Glauber dynamics of a lattice gas on the triangular lattice

Every site of the triangular lattice (each site has 6 neighbours) has a particle (●) or none (○). A configuration's weight has a factor 1/2 per bond with both ends occupied and 3 per particle. At rate 1 each site is redrawn given the rest. Bound the generator's least nonzero decay rate Δ, for all large periodic systems whose sides are multiples of 6 cells.

All bounds and ranges are rounded outwards (lower limits down, upper ones up). The percentage width comes from the printed bounds.

Dobrushin's bound. A one-site difference between two coupled copies heals at rate 1. It spreads to a neighbour no faster than its influence, the total variation by which it changes that neighbour's law. So Δ ≥ 1 − Σ influence. Throughout, outside neighbours are treated as independent, even if shared or adjacent, which only adds cases. A site's law, as one neighbour (the partner) changes, with one row for each value of its odds:
other neighbours | odds ●:○ without the partner | P(●) if the partner is ●, ○ | influence
●●●●● | 3:32 | 3/67, 3/35 | 96/2345
●●●●○ | 3:16 | 3/35, 3/19 | 48/665
●●●○○ | 3:8 | 3/19, 3/11 | 24/209
●●○○○ | 3:4 | 3/11, 3/7 | 12/77
●○○○○ | 3:2 | 3/7, 3/5 | 6/35
○○○○○ | 3:1 | 3/5, 3/4 | 3/20
Here 1 − (6·6/35) is −1/35, so it fails.

Pairs. Minus the generator is a sum H of projectors hₓ = 1 − (conditional average over site x), which commute unless adjacent, so H² ≥ H + Σ{h,h′} over bonds. Also {h,h′} ≥ −c(h + h′), with c the two sites' maximal correlation given the rest. The largest distinct values:
their odds without each other | joint weights | c²
3:2, 3:2 | [[9,12], [12,8]] | 72²/(21·20·21·20) = 36/1225
So the largest c equals the largest influence, and this gains nothing on Dobrushin.

The coefficient of h may depend on the other sites, which h leaves alone. An exact check shows {h,h′} + ah + a′h′ ≥ 0 with these a, listed by the site's odds without its partner, for partner ●, ○:
3:32 → 0.152, 0.036; 3:16 → 0.175, 0.062; 3:8 → 0.197, 0.098; 3:4 → 0.206, 0.133; 3:2 → 0.19, 0.152; 3:1 → 0.15, 0.152
Over its bonds, a site's a add up to 6·0.152 = 0.912 amid ●●●●●●; 0.036 + 5·0.175 = 0.911 amid ●●●●●○; 2·0.062 + 4·0.197 = 0.912 amid ●●●●○○; 3·0.098 + 3·0.206 = 0.912 amid ●●●○○○; 4·0.133 + 2·0.19 = 0.912 amid ●●○○○○; 5·0.152 + 0.15 = 0.91 amid ●○○○○○; 6·0.152 = 0.912 amid ○○○○○○. The largest possible sum is 0.912, so Δ ≥ 0.088.

Clusters. A semidefinite program shares the products in H² among the bonds and the connected sets of k sites, so that each set's Σb{h,h′} + Σah is ≥ 0 for every boundary. Then Δ ≥ 1 − Σa, summed over the sets that contain a site.
k | shapes | boundary cases | Δ ≥ (each a constant) | Δ ≥ (each a depends on the neighbours) | unknowns in the latter | seconds
2 | 1 | 21 | fails (≈ −0.029) | 0.0918 | 12 | 0.03
3 | 2 | 161 | 0.489 | 0.516 | 57 | 0.4
4 | 4 | 1220 | 0.500 | 0.521 | 180 | 17
Without the positive products of non-neighbours, k = 4 gives 0.520.

Upper bound. Δ ≤ ⟨H²⟩/⟨H⟩ for any test function. Take Σεₓuₓ, with u = 1, 0 on ●, ○ and ε having phases in multiples of π/3 whose differences have mean cosine −1/2 (averaging over the pattern's symmetric images gives every such bond that mean). With dₓ = hₓuₓ, the ratio is 1 + 2Σ_bonds Re(ε*ε′)⟨dd′⟩/Σ_sites |ε|²⟨d²⟩. Each average lies between its extremes over all boundary conditions of a surrounding patch:
patch | ⟨d²⟩ | ⟨dd′⟩ | Δ ≤
10 sites (0.02 s) | 0.179 to 0.227 | 0.0249 to 0.036 | 0.671
14 sites (0.04 s) | 0.185 to 0.225 | 0.0258 to 0.0353 | 0.656
20 sites (0.5 s) | 0.199 to 0.218 | 0.0273 to 0.0336 | 0.625
Per cell, the last is 1 + (−3·0.0273)/(0.218). So 0.521 ≤ Δ ≤ 0.625, a width of 17% of the upper bound.